Temple and Schur bounds for V₅ as a 5-site fragment of the face-centred cubic lattice

Sites 1, 3 are V⁴⁺ (s = 1/2); sites 2, 4, 5 are V³⁺ (s = 1). H = Σ J Sᵢ·Sⱼ over 5 bonds (model values, cm⁻¹):
J = 45 on 1–3
J = 20 on 1–4, 3–4
J = 12 on 2–4
J = 10 on 4–5
Bound E(S), the lowest energy of total spin S, and find the ground state's spin.

Bounds are rounded outwards (lower ones down, upper ones up), and the squared elements w and the terms of Schur's sum are rounded up. Errors and differences come from the printed numbers.

With S(…) summing spins, H is H₀ = 45 S₁·S₃ + 12 S(1,2,3,5)·S₄ plus V = 8 S₁·S₄ + 8 S₃·S₄ − 2 S₄·S₅. If S(1,3), S(1,3,5) and S(1,2,3,5) have spins a, b and c, H₀ has Kambe's levels ε = 22.5 a(a+1) − 6 c(c+1) + 6 S(S+1) − 45.75. Piece by piece,
  8 S₄·S(1,3) ≥ −8×1×(1 + 1) = −16
  −2 S₄·S₅ ≥ −2×1×1 = −2
So V ≥ −16 − 2 = −18.

By Weyl, a sector's nth level is at least its nth ε − 18; ρ is this bound for n = 2. Its first Kambe state has ⟨H⟩ = η ≥ E, where each bond of V adds J × projection factors × the dot product of the groups it joins. V's squared elements w to other states follow from 6j symbols, and only nonzero ones are listed. Temple gives E ≥ η − Σw/(ρ − η) if η < ρ. The Schur complement gives E ≥ L if L < ρ and Σ w/(ε − 18 − L) ≤ η − L.

S = 1, 9 multiplets: (a, b, c) = (0, 1, 2) at ε = −69.75, (0, 1, 1) at −45.75, (0, 1, 0) at −33.75, (1, 1, 2) at −24.75, …
  η = −69.75 + 0 + 0 − 2×(1/2)×(−3) = −66.75, and ρ = −63.75.
  To (0, 1, 1) at −45.75: w = 2²×5/12 < 1.6667
  Temple: E ≥ −66.75 − 1.6667/3 ≥ −67.3056.
  Schur: L = −67.2291 works, as 1.6667/3.4791 ≤ 0.479061 ≤ 0.4791.

S = 0, 4 multiplets: (a, b, c) = (0, 1, 1) at ε = −57.75, (1, 0, 1) at −12.75, (1, 1, 1) at −12.75, (1, 2, 1) at −12.75.
  η = −57.75 + 0 + 0 − 2×(1/2)×(−2) = −55.75, and ρ = −30.75.
  Every w vanishes, so E = η.

S = 2, 8 multiplets: (a, b, c) = (0, 1, 2) at ε = −45.75, (1, 2, 3) at −36.75, (0, 1, 1) at −21.75, (1, 1, 2) at −0.75, …
  η = −45.75 + 0 + 0 − 2×(1/2)×(−1) = −44.75, and ρ = −54.75.
  To (0, 1, 1) at −21.75: w = 2²×3/4 = 3
  Temple fails, as η ≥ ρ.
  Schur: L = −54.7501 works, as 3/15.0001 ≤ 0.2 ≤ 10.0001. Only L < ρ stops L from rising, although V doesn't couple the first state to the second.

Diagonalization certifies −66.826053 ≤ E(1) ≤ −66.826052. Errors from that upper end, relative to η − E ≈ −66.75 + 66.826052 = 0.076052, with Schur and Ritz keeping the lowest Kambe states exactly:
  Weyl: ≥ −87.75 (27513%)
  Temple: ≥ −67.3056 (631%)
  1 state: ≥ −67.2291 (530%), ≤ −66.75 (100%)
  2 states: ≥ −66.82673 (0.89%), ≤ −66.82549 (0.74%)
  3 states: ≥ −66.826053 (<0.01%), ≤ −66.826052 (<0.01%)
With the true second level, about −45.141, in place of ρ, Temple's formula would give −66.75 − 1.6667/21.609 ≈ −66.8271, an error of 1.4%.

For other spins Weyl gives E(3) ≥ −27.75 from (0, 1, 2), E(4) ≥ 29.25 from (1, 2, 3). So S = 1 is lowest, by between −55.75 + 66.826052 = 11.076052 and −55.75 + 66.826053 = 11.076053 cm⁻¹.